Orientation of ⁸⁵Rb¹²⁷I in 0.5 kV/cm and 5 GW/cm²

Treat ⁸⁵Rb¹²⁷I as a rigid linear rotor with B = 0.9342 GHz. A static field of 0.5 kV/cm acts on its dipole of 11.76 D, and a nonresonant laser of 5 GW/cm², polarized along that field, acts on its polarizability anisotropy of 5 Å³ (B3LYP/def2-TZVPPD). The coupling is 0.5034 GHz per D·kV/cm and 0.3163 GHz per Å³·GW/cm². In units of B, rounded, with constants dropped and nuclear spin ignored,

H = J² − 3.17 cos θ − 8.46 cos²θ,

where θ is the angle between axis and field. The angular momentum J has projection M = 0 on the field. Bound the lowest energy E in this sector, and its ⟨cos θ⟩. All claims are about this model, not about experiment.

Bounds, including derived ones and the tabulated min U and max U, are rounded outwards (lower ones down, upper ones up). Slacks come from the printed numbers.

Put c = cos θ and write the state's θ dependence as f(c). Then H takes f to −(1 − c²)f″ + 2cf′ + (−3.17c − 8.46c²)f. Dropping the derivatives gives E ≥ −11.63, from c = 1. The field-free state f = 1 has ⟨c⟩ = 0 and ⟨c²⟩ = 1/3, so E ≤ −2.820.

For f = exp(∫W dc) the local energy is

U = −3.17c − 8.46c² + 2cW − (1 − c²)(W′ + W²),

and Barta's inequalities put E between its least and greatest values on [−1, 1]. The least is concave in W, so finding a good polynomial W is a convex problem.

W = 1.6 gives U = −2.56 + 0.03c − 5.9c², with minima −8.49 at c = −1 and −8.43 at c = 1.

W = 1.65 + 1.01c gives U = −3.7325 − 3.203c − 3.7276c² + 3.333c³ + 1.0201c⁴, with minima −6.570 at c = −1 and −6.570 at c = 0.84.

W = 2.079 + 1.062c − 0.494c² gives U ≈ −5.38424 − 2.4398c − 0.02555c² + 3.48905c³ − 1.17024c⁴ − 1.04926c⁵ + 0.24404c⁶, with minima −6.3360 at c = −1, −6.3367 at c = 0.69 and −6.3360 at c = 1.

In the table, Ritz's upper bound uses a polynomial f of one degree more than W. Degree 25 gives E ≤ −6.29365929, which is 3.47 below the field-free state's energy. Slack is the distance from min U up to that bound, relative to 3.47. The moments are those of the dual optimum, an uncertified distribution on the lowest points of U.

degree of W | min U | slack | max U | Ritz | ⟨c⟩ | ⟨c²⟩ | time
0 | −8.5 | 64% | −2.5 | −4.7 | 0.000 | 1.000 | 30 ms
1 | −6.57 | 8.0% | −3.1 | −5.93 | 0.696 | 0.721 | 50 ms
2 | −6.337 | 1.2% | −4.6 | −6.236 | 0.789 | 0.693 | 70 ms
3 | −6.3002 | 0.19% | −5.60 | −6.2879 | 0.804 | 0.690 | 90 ms
5 | −6.29383 | 0.0049% | −5.96 | −6.293640 | 0.806 | 0.690 | 200 ms
7 | −6.293735 | 0.0022% | −5.89 | −6.29365926 | 0.806 | 0.690 | 400 ms
10 | −6.2936629 | 0.00010% | −6.281 | −6.29365929 | 0.807 | 0.690 | 500 ms

The state of degree 25 has ⟨c⟩ = 0.807 and ⟨c²⟩ = 0.690. Altogether −6.2936629 ≤ E ≤ −6.29365929, or about −5.880 GHz for ⁸⁵Rb¹²⁷I. Barta's lower bound is closer than Ritz's upper one at degree 1 and 2. The constant W = 3.17/2 would make U flat, and the bound exact, if the cos²θ coupling were W² ≈ 2.51 in place of 8.46.

E is concave in the coupling x = 3.17 of cos θ, with slope −⟨cos θ⟩. Lower bounds on either side (each from its own W), with the Ritz bound at x (rounded up), therefore enclose the slope. W of degree 0 gives E ≥ −10 at x = −6.83 and E ≥ −15 at 13.17, so (−10 + 6)/10 ≤ ⟨cos θ⟩ ≤ (−6 + 15)/10, or −0.4 ≤ ⟨cos θ⟩ ≤ 0.9. W of degree 1 gives E ≥ −4.6 at x = 0.17 and E ≥ −8.76 at 6.17, so (−4.6 + 6.29)/3 ≤ ⟨cos θ⟩ ≤ (−6.29 + 8.76)/3, or 0.56 ≤ ⟨cos θ⟩ ≤ 0.83. W of degree 10 gives E ≥ −6.26947 at x = 3.14 and E ≥ −6.317866 at 3.2, so (−6.26947 + 6.293659)/0.03 ≤ ⟨cos θ⟩ ≤ (−6.293659 + 6.317866)/0.03, or 0.80630 ≤ ⟨cos θ⟩ ≤ 0.80690. The mean dipole of ⁸⁵Rb¹²⁷I along the field is between 9.4820 and 9.4892 D.

Gaps and ratios use the printed bounds unless stated. Intermediate decimals and uncertified values are each rounded from full precision. The final lower bound is the table's at degree 10.